Deep tunnelling of CD₃ in chloro(ethyl)silane

The CD₃ group of chloro(ethyl)silane (SMILES CC[SiH2]Cl), with the dihedral Cl–Si–C–C near 180°, turns about its C–C bond. In cm⁻¹, on 2π-periodic functions,

H = −3.12 d²/dφ² + V, V = 842(1 − cos 3φ)/2 + (1 − cos 6φ)/2.

V was fitted to MP2/def2-TZVP energies along a relaxed scan, and F = 3.12 comes from the reduced moment of inertia; the rounded numbers define H.

The ground state, of energy E₀, has period 2π/3. The lowest level whose state gains a phase exp(2πi/3) over that angle lies higher by δ. Bound δ without subtracting two energies. All claims are about this model, not about experiment.

Bounds on E₀, δ and the integrals M and R are rounded outwards (lower ones down, upper ones up), but the tabulated q± and ψ± to the nearest. Ratios, percentages and bounds on δ come from the printed numbers.

Put θ = 3φ, let ψ be the ground state, and write M = ∫ψ² dθ and R = ∫ψ⁻² dθ over one period. Write the other state as fψ, with f(θ + 2π) = exp(2πi/3)f(θ). Then δ = min 28.08∫ψ²|f′|²/∫ψ²|f|². Over any period f changes by √3|f|, so by Cauchy–Schwarz 3|f|² ≤ R∫ψ²|f′|², and δ ≥ 84.24/(MR). Since 4·1 < 842, V rises all the way from θ = 0 to π, and ψ falls. Now try f = 1 + (exp(2πi/3) − 1)t, with t(θ) = R⁻¹∫₀^θ ψ⁻². It has |f|² = 1 − 3t(1 − t), and ψ²t ≤ θ/R up to π, so ∫ψ²|f|² ≥ M − 3π²/R and δ ≤ 84.24/(MR − 3π²).

A rough E₀ is enough. With c = cos θ, exp(2.6c) has local energy 232.1792 − 347.992c + 188.8208c² ≥ 71.8, which is Barta's lower bound. The state cos^10(θ/2) has ⟨c⟩ = 10/11 and energy 28.08·10²/76 + 842/22 + 21/(11·12) ≈ 36.95 + 38.27 + 0.16. So 71.8 ≤ E₀ ≤ 75.4.

Start at the barrier top with ψ = 1, ψ′ = 0, and follow ψ″ = qψ, q = (V − E₀)/28.08, into the well. By Sturm's comparison a larger q makes ψ larger. On 6 steps of 30°, use q₊ = (max V − 71.8)/28.08 or q₋ = (min V − 75.4)/28.08, with values of ψ± at each step's end:

θ | V | q₋ | q₊ | ψ₋ | ψ₊
180° to 150° | 842.0 to 785.8 | 25.30 | 27.43 | 7.00 | 7.79
150° to 120° | 785.8 to 632.3 | 19.83 | 25.43 | 76.3 | 111
120° to 90° | 632.3 to 422.0 | 12.34 | 19.96 | 543 | 1220
90° to 60° | 422.0 to 211.3 | 4.838 | 12.47 | 2190 | 8780
60° to 30° | 211.3 to 56.7 | −0.6676 | 4.966 | 4550 | 35800
30° to 0° | 56.7 to 0.0 | −2.685 | −0.5394 | held | 75700

The first entries are cosh(5.030π/6) and cosh(5.237π/6). ψ₋ is held constant from the step on which it would turn down, since the true ψ keeps rising. Integrating exactly, M ≤ 2∫ψ₊² ≤ 3.99×10⁹ and R ≤ 2∫ψ₋⁻² ≤ 0.398, which already proves δ ≥ 5.30×10⁻⁸ cm⁻¹. The table refines the steps, and its starred rows use 75.242 ≤ E₀ ≤ 75.243, from 13 plane waves and a Schur complement.

steps | M | R | δ | upper/lower | time
6 | [3.62×10⁷, 3.99×10⁹] | [0.381, 0.398] | [5.30×10⁻⁸, 6.11×10⁻⁶] | 120 | 1 ms
20 | [2.18×10⁸, 9.42×10⁸] | [0.3823, 0.3852] | [2.32×10⁻⁷, 1.02×10⁻⁶] | 4.4 | 1 ms
100 | [3.80×10⁸, 5.54×10⁸] | [0.3827, 0.3840] | [3.95×10⁻⁷, 5.80×10⁻⁷] | 1.47 | 9 ms
500 | [4.24×10⁸, 4.98×10⁸] | [0.38281, 0.38379] | [4.40×10⁻⁷, 5.20×10⁻⁷] | 1.18 | 30 ms
2500 | [4.33×10⁸, 4.87×10⁸] | [0.38283, 0.38376] | [4.50×10⁻⁷, 5.09×10⁻⁷] | 1.13 | 200 ms
2500* | [4.355×10⁸, 4.404×10⁸] | [0.383704, 0.383718] | [4.984×10⁻⁷, 5.042×10⁻⁷] | 1.012 | 200 ms
20000* | [4.3764×10⁸, 4.3826×10⁸] | [0.3837101, 0.3837121] | [5.0093×10⁻⁷, 5.0165×10⁻⁷] | 1.0014 | 1.4 s

At 2500 steps the rough E₀ accounts for 90% of ln(upper/lower). In the end E₀ is known to 0.001 cm⁻¹ and δ to 7.2×10⁻¹⁰, or 0.14% of itself; subtraction would need both levels to 12 digits (uncertified, it gives 5.0129×10⁻⁷). Half a tunnelling period of the CD₃ group in chloro(ethyl)silane is about 3.3×10⁻⁵ s. Mathieu's deep-well formula 168.48·√(2/π)·s^(3/4)·exp(−4√s), with s = 842/28.08 ≈ 29.9858 and the term 1(1 − cos 6φ)/2 ignored, gives 5.29×10⁻⁷, or 1.06 times the lower bound.

Gaps and ratios use the printed bounds unless stated. Intermediate decimals and uncertified values are each rounded from full precision. The final bounds are the row with 20000 steps, and the worked staircase is the first row.